A copper complex with 3 nuclei, in a field

An electron spin 1/2 has H = 40 Sᶻ + Σ A S·I (model values, MHz) with 2 × ¹⁴N (I = 1, A = 5) and 1 × ⁶³Cu (I = 3/2, A = −20). Bound the lowest energy E at M = Sᶻ + Σ Iᶻ = 0 and 2.

Bounds are rounded outwards (lower ones down, upper ones up), and the pieces' minima and the coefficients in Hψ/ψ are rounded down. Gains and percentages come from the printed bounds.

A star of bonds has no sign problem, so by Perron–Frobenius each group's total spin K is maximal in the lowest state, K = (2, 3/2). Give each a piece A S·K + βSᶻ − μm, with m = Sᶻ + Kᶻ. These sum to H − μM if Σβ = 40 + μ, and then E ≥ μM + the sum of their minima. Their lower Breit–Rabi levels are −A/4 − μm − ½√(A²(K+½)² + 2Aβm + β²), or AK/2 ± β/2 − μm in the stretched states m = ±(K+½). With μ = 0, β = (40, 0) gives E ≥ −25.521 − 15.000 = −40.521 at every M.

Barta's bound is E ≥ min Hψ/ψ for any ψ > 0, with the off-diagonal elements made negative. View a group as 2K qubits with n up, and take ψ = Π zⁿ. To the diagonal energy, flip-flops add −Σ|A|z(2K − n)/2 with the electron up, and −Σ|A|n/(2z) with it down.

M = 0. The basis state Sᶻ = −1/2, Kᶻ = (2, −3/2) gives E ≤ −(40 + 5×2 + 20×3/2)/2 = −40. With μ = −2 the minima are:
  A = 5, β = 45, at m = 3/2: −1.25 + 3 − ½√(12.5² + 675 + 45²) ≥ −24.972
  A = −20, β = −7, at m = −2 (stretched): −15 + 3.5 − 4 ≥ −15.500
So E ≥ −24.972 − 15.500 = −40.472. With z = (4.2, 1), Hψ/ψ is at least:
  electron up, Σn = 3: −42 + 13n₁, least at (0, 3): −42
  electron down, Σn = 4: −30 − 3.096n₁, least at (4, 0): −42.384
So E ≥ −42.384 by Barta. Diagonalizing 8 states certifies [−40.46825, −40.46824], with ⟨Kᶻ⟩ ≈ (1.97, −1.48).

M = 2. The basis state Sᶻ = −1/2, Kᶻ = (2, 1/2) gives E ≤ −(40 + 5×2 − 20×1/2)/2 = −20. With μ = 8.8 the minima are:
  A = 5, β = 3, at m = 3/2: −1.25 − 13.2 − ½√(12.5² + 45 + 3²) ≥ −21.700
  A = −20, β = 45.8, at m = 0: 5 − ½√(40² + 45.8²) ≥ −25.405
So E ≥ −21.700 − 25.405 + 17.6 = −29.505. With z = (6.671, 2.918), Hψ/ψ is at least:
  electron up, Σn = 5: −124.25 + 19.177n₁ + 19.18n₂, least at (4, 1): −28.362
  electron down, Σn = 6: −30 − 2.875n₁ + 6.572n₂, least at (4, 2): −28.356
So E ≥ −28.362 by Barta. Diagonalizing 5 states certifies [−27.7692, −27.7691], with ⟨Kᶻ⟩ ≈ (1.95, 0.42).

Each bound's distance from the upper end of E's enclosure, relative to that end's gain below the basis state. The last two bounds optimize a log ψ that is quadratic in the n's:
M | gain | pieces | Barta | quadratic, lower | quadratic, upper
0 | 0.46824 | 0.80% | 409% | −40.46830 (0.013%) | −40.46822 (<0.01%)
2 | 7.7691 | 22% | 7.6% | −27.7692 (<0.01%) | −27.7691 (<0.01%)